Order of two Bloch levels at Y in a rectangular lattice with plane group p2mg

A particle in the infinite continuum has H = −∇² + V, with

V = 0.3 C₁ + 0.3 C₂
C₁ = cos y
C₂ = sin x sin y

The coordinates are the phases bᵢ·r of the cell's reciprocal basis, so ∇² = ∂x² + 2∂y², with energies in units of ħ²b₁²/2m. Reciprocal vectors G = (h, j) have integer entries, and |G|² = h² + 2j².

At Bloch vector k = (0, 1/2), sector A is even under (x, y) → (−x + π, y) and (x + π, −y). Sector B is even under (−x + π, y), and odd under (−x, −y). Bound their lowest levels, E_A and E_B, and Δ = E_B − E_A.

Bounds are rounded outwards (lower ones down, upper ones up). Percentages, and bounds on Δ for this V, come from the printed numbers.

Term by term V ≥ −(0.3×1 + 0.3×1) = −0.6, and subdividing the cell proves V ≥ v = −0.425.

Sector A has symmetrized waves of kinetic energy 0.5, 1.5, 4.5, …, of which six are needed.

function | kinetic energy t | mean square
f₁ = cos(y/2) | 0.5 | 1/2
f₂ = sin x sin(y/2) | 1.5 | 1/4
f₃ = cos 2x cos(y/2) | 4.5 | 1/4
f₄ = cos(3y/2) | 4.5 | 1/2
f₅ = sin x sin(3y/2) | 5.5 | 1/4
f₆ = cos 2x cos(3y/2) | 8.5 | 1/4

C₁f₁ = (1/2) f₁ + (1/2) f₄
C₂f₁ = (1/2) f₂ + (1/2) f₅
Vf₁ = 0.15 f₁ + 0.15 f₂ + 0.15 f₄ + 0.15 f₅
C₁f₂ = −(1/2) f₂ + (1/2) f₅
C₂f₂ = (1/4) f₁ − (1/4) f₃ − (1/4) f₄ + (1/4) f₆
Vf₂ = 0.075 f₁ − 0.15 f₂ − 0.075 f₃ − 0.075 f₄ + 0.15 f₅ + 0.075 f₆

So f₁ has energy θ = 0.5 + 0.15 = 0.65, and squared couplings (after normalization) w₂ = 0.15²/2 = 0.01125, w₄ = 0.15² = 0.0225 and w₅ = 0.15²/2 = 0.01125. Orthogonal to f₁ and f₂, H ≥ t + v ≥ 4.5 − 0.425 = 4.075. So E = 0.6248 is a lower bound if the Schur complement of H − E on f₁ and f₂ is nonnegative. Each other function lowers that by at most the product of its couplings over t + v − E, which leaves 1/2 × [[a, b], [b, c]], with
a = 0.0252 − 0.0225/3.4502 − 0.01125/4.4502 ≥ 0.01615
c = 0.3626 − 0.0084375/3.4502 − 0.01125/4.4502 − 0.0028125/7.4502 ≥ 0.35724
|b| = |0.075 + 0.01125/3.4502 − 0.01125/4.4502| ≤ 0.07574
As a > 0 and ac ≥ b², E_A ≥ 0.6248. From above, f₁ + u f₂ has energy (0.65 + 0.15 u + 0.675 u²)/(1 + 0.5 u²), and u = −0.21 gives E_A ≤ 0.6343.

Sector B starts at t = 0.5, 1.5, 4.5, …, of which six are needed.

function | t | mean square
g₁ = sin(y/2) | 0.5 | 1/2
g₂ = sin x cos(y/2) | 1.5 | 1/4
g₃ = cos 2x sin(y/2) | 4.5 | 1/4
g₄ = sin(3y/2) | 4.5 | 1/2
g₅ = sin x cos(3y/2) | 5.5 | 1/4
g₆ = cos 2x sin(3y/2) | 8.5 | 1/4

C₁g₁ = −(1/2) g₁ + (1/2) g₄
C₂g₁ = (1/2) g₂ − (1/2) g₅
Vg₁ = −0.15 g₁ + 0.15 g₂ + 0.15 g₄ − 0.15 g₅
C₁g₂ = (1/2) g₂ + (1/2) g₅
C₂g₂ = (1/4) g₁ − (1/4) g₃ + (1/4) g₄ − (1/4) g₆
Vg₂ = 0.075 g₁ + 0.15 g₂ − 0.075 g₃ + 0.075 g₄ + 0.15 g₅ − 0.075 g₆

Here θ = 0.5 − 0.15 = 0.35, and w₂ = 0.15²/2 = 0.01125, w₄ = 0.15² = 0.0225 and w₅ = 0.15²/2 = 0.01125. Keeping g₁ and g₂, with E = 0.3331 below 4.5 − 0.425:
a = 0.0169 − 0.0225/3.7419 − 0.01125/4.7419 ≥ 0.00851
c = 0.65845 − 0.0084375/3.7419 − 0.01125/4.7419 − 0.0028125/7.7419 ≥ 0.65345
|b| = |0.075 − 0.01125/3.7419 + 0.01125/4.7419| ≤ 0.07437
As a > 0 and ac ≥ b², E_B ≥ 0.3331. From above, g₁ + u g₂ has energy (0.35 + 0.15 u + 0.825 u²)/(1 + 0.5 u²), and u = −0.11 gives E_B ≤ 0.3415.

So far −0.3012 ≤ Δ ≤ −0.2833, which already puts B lower. Now let P project on a sector's n functions of least kinetic energy, listed above or not. Ritz's upper bound ignores the rest. Schur's lower bound keeps the couplings to them, but lowers V to −0.425 among them. Aronszajn's lowers W = V + 0.425 ≥ 0 to WP(PWP)⁻¹PW, and also bounds the second level, which Temple's inequality needs.

sector | n | Ritz (upper) | Schur | Aronszajn | Temple | (upper − best lower)/splitting | time
A | 1 | 0.650 | 0.616 | 0.618 | 0.553 | 11% | 4 ms
A | 4 | 0.6273 | 0.6257 | 0.6257 | 0.6177 | 0.55% | 2 ms
A | 10 | 0.62587277 | 0.62587269 | 0.62587269 | 0.62587119 | 2.7×10⁻⁵% | 3 ms
B | 1 | 0.350 | 0.326 | 0.328 | 0.292 | 7.5% | 4 ms
B | 4 | 0.3367 | 0.3336 | 0.3337 | 0.3260 | 1.0% | 5 ms
B | 10 | 0.33392341 | 0.33392319 | 0.33392319 | 0.33392087 | 7.5×10⁻⁵% | 5 ms

Hence −0.29194958 ≤ Δ ≤ −0.29194928, and B is lower. Among all the levels at this k (uncertified), E_A is band 2 and E_B is band 1.

First-order perturbation theory gives Δ = −0.3. Second order gives 0.65 − 0.01125/1 − 0.0225/4 − 0.01125/5 ≈ 0.6309 for A, which is provably too high, by about 1.7% of |Δ|. For B it gives 0.35 − 0.01125/1 − 0.0225/4 − 0.01125/5 ≈ 0.3309, which is provably too low, by about 1.0% of |Δ|.

With λV in place of V, second order predicts Δ ≈ −0.3 λ.

λ | predicted | certified Δ
−1 | 0.300 | [0.291, 0.292]
0.25 | −0.0750 | [−0.0749, −0.0748]
0.5 | −0.150 | [−0.150, −0.149]
1 | −0.300 | [−0.292, −0.291]
2 | −0.600 | [−0.529, −0.528]
4 | −1.20 | [−0.698, −0.697]